How strongly can electrons and light ions of charge 2 bind?

Electrons of charge −1 and mass 1 neutralize ions of charge 2 and principal masses 50, 50 and 150, in three dimensions, with Coulomb forces, in Hartree units. Both are fermions, whose numbers of flavours (spins and valleys, electrons first) are (2, 2), (6, 4), (8, 4), (12, 2) or (12, 8). We bound e, the least energy per ion over all numbers of particles.

The ratios of lower to upper bounds come from the printed numbers, and are rounded up.

Freeze one species, and let the other, with ν flavours and density ρ, move among them. By the Lieb–Thirring inequality its kinetic energy is at least K∫ρ^(5/3), with K = 0.3(6π²/(1.456ν))^(2/3)/m, where the geometric mean mass m is 1 for electrons and 72.12 for ions. Each step is rounded to the safe side.

Baxter's inequality bounds the whole Coulomb energy by −pΣ1/Dᵢ, Dᵢ being a moving particle's distance to the nearest frozen one, and p = 5 for electrons or 8 for ions. Add and subtract μ for each moving particle. Minimizing over ρ, the well (p/r − μ)₊ around each frozen particle costs at most w/√μ, with w = (π²/2)(0.6/K)^(3/2)p³. So e ≥ −2μ − w/√μ for electrons, and −μ − 2w/√μ for ions.

Flavours | (2, 2) | (6, 4) | (8, 4) | (12, 2) | (12, 8)
electrons move: K | 2.235 | 1.074 | 0.8869 | 0.6769 | 0.6769
w | 85.81 | 257.6 | 343.3 | 514.8 | 514.8
best μ | 7.72 | 16.1 | 19.5 | 25.5 | 25.5
e ≥ | −46.4 | −96.4 | −117 | −153 | −153
ions move: K | 0.03099 | 0.01952 | 0.01952 | 0.03099 | 0.01229
w | 215246 | 430574 | 430574 | 215246 | 861865
best μ | 3590 | 5700 | 5700 | 3590 | 9060
e ≥ | −10775 | −17107 | −17107 | −10775 | −27170

Thomas–Fermi theory keeps the screening. By Teller's theorem its molecules lie above their separate atoms. For an atom of charge z, any screened potential zχ(br)/r with χ(0) = 1 gives E ≥ −1.6π(0.6/K)^(3/2)z^(5/2)I/√b − z²bJ/2, with I = ∫χ^(5/2)dy/√y and J = ∫χ′²dy. The best b turns that into −cz^(7/3)/K.

χ(y) | I, a Beta function | J | c ≤
(1 − y), cut at 1 | B(1/2, 7/2) = 0.9817 | 1 | 2.609
(1 − y)⁶, cut at 1 | B(1/2, 16) = 0.4466 | 36/11 | 2.291
(1 + y)^(−1) | B(1/2, 2) = 1.3333 | 1/3 | 2.219
(1 + y)^(−2) | B(1/2, 9/2) = 0.8590 | 4/5 | 2.216

By the Lieb–Oxford inequality, exchange and correlation gain at most 1.64∫ρ^(4/3). A share x of the kinetic energy caps that at 1.64²/(4xK) for each moving particle (all for unit charge; moving ions have z = 1/2, and 16 times the energy). So e ≥ −a/(1 − x) − s/x, which at best is −(√a + √s)², with the atoms' a = 11.17/K and s = 1.3448/K for electrons, and 14.08/K and 10.7584/K for ions. Finally, split H = (T₁ + θV) + (T₂ + (1 − θ)V) to use both kinetic energies. Bounds −A and −B go with the coupling's square, so e ≥ −θ²A − (1 − θ)²B, or −AB/(A + B) at best.

Flavours | (2, 2) | (6, 4) | (8, 4) | (12, 2) | (12, 8)
electrons move: a | 4.998 | 10.41 | 12.60 | 16.51 | 16.51
s | 0.6018 | 1.253 | 1.517 | 1.987 | 1.987
e ≥ | −9.07 | −18.9 | −22.9 | −30.0 | −30.0
ions move: a | 454.4 | 721.4 | 721.4 | 454.4 | 1146
s | 347.2 | 551.2 | 551.2 | 347.2 | 875.4
e ≥ | −1596 | −2534 | −2534 | −1596 | −4025
electrons' θ, by Teller | 0.994 | 0.993 | 0.991 | 0.98 | 0.993
e ≥, both, by Baxter | −46.3 | −95.9 | −117 | −151 | −153
e ≥, both, by Teller | −9.02 | −18.8 | −22.7 | −29.5 | −29.8

From above, distant atoms with two electrons in one spherical 1s orbital and the direction-averaged reduced mass 450/457 give e ≤ −2.804. Fermi seas at ion density n give tn^(2/3) − un^(1/3), or −u²/(4t) at best.

Flavours | (2, 2) | (6, 4) | (8, 4) | (12, 2) | (12, 8)
t, kinetic | 9.156 | 4.408 | 3.643 | 2.801 | 2.777
u, exchange | 4.739 | 3.574 | 3.456 | 3.902 | 2.837
e ≤, seas | −0.613 | −0.724 | −0.819 | −1.35 | −0.724
best lower/best upper | 3.22 | 6.71 | 8.10 | 10.6 | 10.7

So the matter is stable, and its binding is known to within a factor that runs from 3.22 to 10.7.